Effective mass along ∇x from the ground state's density, in a simple cubic lattice with space group Pn3̄m

In the infinite continuum, H = −∇² + (∇²√ρ)/√ρ has ground state √ρ, where

ρ = 1 + 0.9 C₁ + 0.15 C₂
C₁ = cos x cos y cos z
C₂ = sin 2x sin 2y cos z + cyclic

For small k along ∇x the lowest band is φ|k|². Bound φ = m/m*, which is also a mean-field condensate's superfluid fraction at this density. “+ cyclic” adds the two images, under x → y → z → x, of all the terms before it in its sum.

Bounds are rounded outwards (lower ones down, upper ones up). Percentages come from the printed numbers.

For periodic u, the state √ρ exp(iκ(x + u)) has energy κ²J, where J = ⟨ρ|∇(x + u)|²⟩ is a mean over the cell. The best u is exact to order κ², so φ = min J. Subdividing the cell proves 0.07 ≤ ρ ≤ 1.93, so φ ≥ 0.07. By Cauchy–Schwarz, any conserved current also gives a lower bound. A uniform one gives φ ≥ 1/⟨1/ρ⟩ ≥ 0.81, and straight streamlines (Leggett) the mean of each line's harmonic mean, φ ≥ 0.86. At fixed x, ρ averages to 1, so no u(x) improves on φ ≤ 1.

Any u has a residual r = ∇·ρ∇(x + u), and correcting it would lower J by exactly ⟨r (−∇·ρ∇)⁻¹ r⟩. Replacing ρ there by its extremes puts the minimum between J − R/0.07 and J − R/1.93, where R = ⟨r (−∇²)⁻¹ r⟩. These 30 waves are needed, with −∇²f = tf:

wave | t | mean square
f₁ = sin x cos y cos z | 3 | 1/8
f₂ = cos 2x sin 2y cos z + cos 2x cos y sin 2z | 9 | 1/4
f₃ = sin x sin 2y sin 2z | 9 | 1/8
f₄ = cos x sin y + cos x sin z | 2 | 1/2
f₅ = sin 2x | 4 | 1/2
f₆ = sin 2x sin y sin z | 6 | 1/8
f₇ = cos x cos 2y sin z + cos x sin y cos 2z | 6 | 1/4
f₈ = sin 2x cos 2y + sin 2x cos 2z | 8 | 1/2
f₉ = cos 3x sin y + cos 3x sin z | 10 | 1/2
f₁₀ = cos x sin 3y + cos x sin 3z | 10 | 1/2
f₁₁ = sin 2x cos 2y cos 2z | 12 | 1/8
f₁₂ = cos 3x cos 2y sin z + cos 3x sin y cos 2z | 14 | 1/4
f₁₃ = sin 2x sin 3y sin z + sin 2x sin y sin 3z | 14 | 1/4
f₁₄ = cos x sin 3y cos 2z + cos x cos 2y sin 3z | 14 | 1/4
f₁₅ = sin 4x | 16 | 1/2
f₁₆ = sin 4x sin y sin z | 18 | 1/8
f₁₇ = cos 3x sin 3y + cos 3x sin 3z | 18 | 1/2
f₁₈ = cos x cos 4y sin z + cos x sin y cos 4z | 18 | 1/4
f₁₉ = sin 4x cos 2y + sin 4x cos 2z | 20 | 1/2
f₂₀ = sin 2x cos 4y + sin 2x cos 4z | 20 | 1/2
f₂₁ = cos 3x sin 3y cos 2z + cos 3x cos 2y sin 3z | 22 | 1/4
f₂₂ = sin 2x sin 3y sin 3z | 22 | 1/8
f₂₃ = sin 4x sin 3y sin z + sin 4x sin y sin 3z | 26 | 1/4
f₂₄ = cos 3x cos 4y sin z + cos 3x sin y cos 4z | 26 | 1/4
f₂₅ = cos x cos 4y sin 3z + cos x sin 3y cos 4z | 26 | 1/4
f₂₆ = sin 4x cos 4y + sin 4x cos 4z | 32 | 1/2
f₂₇ = sin 4x sin 3y sin 3z | 34 | 1/8
f₂₈ = cos 3x cos 4y sin 3z + cos 3x sin 3y cos 4z | 34 | 1/4
f₂₉ = sin 4x cos 4y cos 2z + sin 4x cos 2y cos 4z | 36 | 1/4
f₃₀ = sin 2x cos 4y cos 4z | 36 | 1/8

∇x·∇C₁ = −f₁ and ∇x·∇C₂ = 2 f₂ − f₃. So u = 0 has r = −0.9 f₁ + 0.3 f₂ − 0.15 f₃ and R = 0.9²×(1/8)/3 + 0.3²×(1/4)/9 + 0.15²×(1/8)/9 ≈ 0.03656, giving 0.477 ≤ φ ≤ 0.982, which gains nothing from below. Next vary u in f₁, f₂ and f₃.

−∇·(C₁∇f₁) = (1/4) f₅ + (1/2) f₈ + (3/4) f₁₁
−∇·(C₂∇f₁) = −(1/4) f₄ − (1/4) f₉ + (1/4) f₁₀ − (1/2) f₁₂ + (1/2) f₁₃ + (1/2) f₁₄ − (3/4) f₁₇ − f₂₁ + f₂₂
−∇·(C₁∇f₂) = (1/2) f₄ + (3/4) f₇ + f₉ + f₁₀ + (5/4) f₁₂ + (5/4) f₁₄ + (3/2) f₁₇ + (7/4) f₂₁
−∇·(C₂∇f₂) = (1/8) f₄ + (5/8) f₉ + (5/8) f₁₀ + 2 f₁₅ + (9/4) f₁₆ + (9/8) f₁₇ − (9/8) f₁₈ + (5/4) f₁₉ + (13/4) f₂₃ − (13/8) f₂₄ − (13/8) f₂₅ − 2 f₂₆ + (17/4) f₂₇ − (17/8) f₂₈ − (9/4) f₂₉
−∇·(C₁∇f₃) = (3/4) f₆ + (5/4) f₁₃ + (7/4) f₂₂
−∇·(C₂∇f₃) = (1/8) f₄ + (1/4) f₅ − (5/8) f₉ + (5/8) f₁₀ − (9/8) f₁₇ − (9/8) f₁₈ − (5/4) f₂₀ + (13/8) f₂₄ − (13/8) f₂₅ + (17/8) f₂₈ + (9/4) f₃₀

With coefficients c₁, c₂ and c₃, J = 1 + 0.225 c₁ − 0.15 c₂ + 0.0375 c₃ + 0.375 c₁² + 2.25 c₂² + 1.125 c₃². Near its minimum, u = −0.3 f₁ + 0.03 f₂ − 0.02 f₃ has J ≈ 0.9635 and
r = 0.03 f₂ + 0.03 f₃ − 0.0249375 f₄ + 0.06825 f₅ + 0.0135 f₆ − 0.02025 f₇ + 0.135 f₈ − 0.0429375 f₉ − 0.0166875 f₁₀ + 0.2025 f₁₁ − 0.05625 f₁₂ + 0.045 f₁₃ − 0.01125 f₁₄ − 0.009 f₁₅ − 0.010125 f₁₆ − 0.0826875 f₁₇ + 0.0016875 f₁₈ − 0.005625 f₁₉ − 0.00375 f₂₀ − 0.09225 f₂₁ + 0.0765 f₂₂ − 0.014625 f₂₃ + 0.0121875 f₂₄ + 0.0024375 f₂₅ + 0.009 f₂₆ − 0.019125 f₂₇ + 0.0159375 f₂₈ + 0.010125 f₂₉ + 0.00675 f₃₀.
Then R ≈ 0.00290 (its largest parts being 39% from f₈, 20% from f₅ and 15% from f₁₁), so 0.922 ≤ φ ≤ 0.962. The best u has the symmetry of ∇x·∇ρ, and all such waves up to a cutoff give:

symmetrized waves in u | J ≤ | φ ≥ | φ ≤ | width/(1 − φ) | time
9 with t ≤ 9 | 0.962 | 0.942 | 0.961 | 47% | 1 ms
22 with t ≤ 17 | 0.9604 | 0.9515 | 0.9601 | 21% | 5 ms
49 with t ≤ 29 | 0.9596 | 0.9576 | 0.9595 | 4.7% | 2 ms
109 with t ≤ 51 | 0.95932 | 0.95891 | 0.95930 | 0.96% | 8 ms
245 with t ≤ 89 | 0.959257 | 0.959200 | 0.959255 | 0.13% | 10 ms
502 with t ≤ 146 | 0.9592471 | 0.9592394 | 0.9592468 | 0.018% | 37 ms

So 1.0424845 ≤ m*/m ≤ 1.0424927. Second order in ρ − 1 gives 1 − 0.03656, which is provably too high, by about 10% of 1 − φ.

Changing the modulation gives:

ρ | second order | certified φ
1 + 0.45 C₁ + 0.075 C₂ | 0.9909 | [0.9906, 0.9907]
1 + 0.15 C₂ | 0.9972 | [0.9971, 0.9972]
1 + 0.9 C₁ | 0.9663 | [0.9634, 0.9635]